Ground-state phase diagram of the lattice gas on the centred rectangular lattice

The infinite centred rectangular lattice consists of the integer points (x, y) with x + y even, with metric R² = x² + 2y². Each site has an occupation n = 0 or 1, and H = Σ V nᵢnⱼ + Σ W nᵢnⱼnₖ − Σ μ nᵢ, counting each pair once, with couplings labelled by symmetry class. W₁ acts on every image of the triangle (0,0), (2,0), (1,1) (2 per site). W₂ acts on every image of the triangle (0,0), (1,1), (0,2) (2 per site).

class | R² | example | pairs per site
1 | 3 | (0,0) to (1,1) | 2

Bound the ground-state energy per site, E₀, for all real V₁, W₁, W₂ and μ.

With spatial averages θ = ⟨n⟩, P = ⟨nᵢnⱼ⟩ and T = ⟨nᵢnⱼnₖ⟩, the energy per site is E = −μθ + 2V₁P₁ + 2W₁T₁ + 2W₂T₂. An inequality that holds in every state of a small cluster can be averaged over all the cluster's symmetry images. That makes it a linear constraint on these moments in any configuration, periodic or not. Below, a, b, c, … are the values on a cluster's sites, in order, and brackets give the classes of their pairs.

On the pair a (0,0), b (1,1) [in class 1], L₁ = ⟨(1−a)(1−b)⟩ = 1 − 2θ + P₁ ≥ 0.
On the triangle a (0,0), b (2,0), c (1,1) [ac, bc in class 1; abc in T₁], ⟨ac(1−b) + bc(1−a)⟩ = 2P₁ − 2T₁, so L₂ = P₁ − T₁ ≥ 0.
On (0,0), (1,1), (0,2) [ab, bc in class 1; abc in T₂], ⟨ab(1−c) + bc(1−a)⟩ = 2P₁ − 2T₂, so L₃ = P₁ − T₂ ≥ 0.
On the sites of L₃, L₄ = ⟨b(1−a)(1−c)⟩ = θ − 2P₁ + T₂ ≥ 0.
On the sites of L₂, L₅ = ⟨c(1−a)(1−b)⟩ = θ − 2P₁ + T₁ ≥ 0.
On the rhombus a (1,−1), b (0,0), c (2,0), d (1,1), add these lines, whose means follow the arrows:
  −(a + b + c + d) → −4θ
  abc + bcd → 2T₁
  abd + acd → 2T₂
Over 2⁴ states the least sum is −2, so L₆ = 1 − 2θ + T₁ + T₂ ≥ 0.

These, with the obvious T₁ ≥ 0 and T₂ ≥ 0, enclose a polytope with 7 vertices. As E is linear, its least value at a vertex bounds E₀ from below.

vertex | k with Lₖ = 0 | θ | P₁ | T₁ | T₂ | E
I | 1, 2, 3, 4, 5 | 1 | 1 | 1 | 1 | 2V₁ + 2W₁ + 2W₂ − μ
II | 2, 3, 4, 5 | 0 | 0 | 0 | 0 | 0
III | 4, 5, 6 | 1/2 | 1/4 | 0 | 0 | (V₁ − μ)/2
IV | 1, 2, 3, 6 | 1/2 | 0 | 0 | 0 | −μ/2
V | 1, 2, 4, 6 | 2/3 | 1/3 | 1/3 | 0 | (2V₁ + 2W₁ − 2μ)/3
VI | 1, 3, 5, 6 | 2/3 | 1/3 | 0 | 1/3 | (2V₁ + 2W₂ − 2μ)/3
VII | 1, 4, 5, 6 | 3/4 | 1/2 | 1/4 | 1/4 | (4V₁ + 2W₁ + 2W₂ − 3μ)/4

Periodic structures realize these:
I: the full lattice.
II: the empty lattice.
III: particles only where x − y ≡ 0 mod 4 (2-site cell).
IV: particles only where x ≡ 0 mod 2 (2-site cell).
V: vacancies only where y ≡ 0 mod 3 (3-site cell).
VI: vacancies only where x ≡ 0 mod 3 (3-site cell).
VII: vacancies only at (0,0), with periods (2,2), (2,−2) (4-site cell).

As all 7 are realized, the bound is always exact. A realized vertex is a ground state wherever no adjacent vertex (in brackets) is lower, for example:
V: 4V₁ + 4W₁ + 6W₂ ≥ μ (I), μ ≥ V₁ + W₁ (II), μ ≥ V₁ + 4W₁ (III), μ ≥ 4V₁ + 4W₁ (IV), 4V₁ + 6W₂ ≥ 2W₁ + μ (VII).
VI: 4V₁ + 6W₁ + 4W₂ ≥ μ (I), μ ≥ V₁ + W₂ (II), μ ≥ V₁ + 4W₂ (III), μ ≥ 4V₁ + 4W₂ (IV), 4V₁ + 6W₁ ≥ 2W₂ + μ (VII).
VII: 4V₁ + 6W₁ + 6W₂ ≥ μ (I), μ ≥ 2V₁ + 2W₁ + 2W₂ (III), 2W₁ + μ ≥ 4V₁ + 6W₂ (V), 2W₂ + μ ≥ 4V₁ + 6W₁ (VI).

The last table starts from the box in which each moment has its own range, and admits the Lₖ by cluster size. It counts the region's vertices and those that a structure realizes. The searches whose results were kept took 0.03 s, with candidate clusters and inequalities already listed.

inequalities | vertices | realized | relative volume
none | 16 | 2 | 230
up to 2 sites | 16 | 3 | 173
up to 3 sites | 6 | 5 | 1.07
up to 4 sites | 7 | 7 | 1.00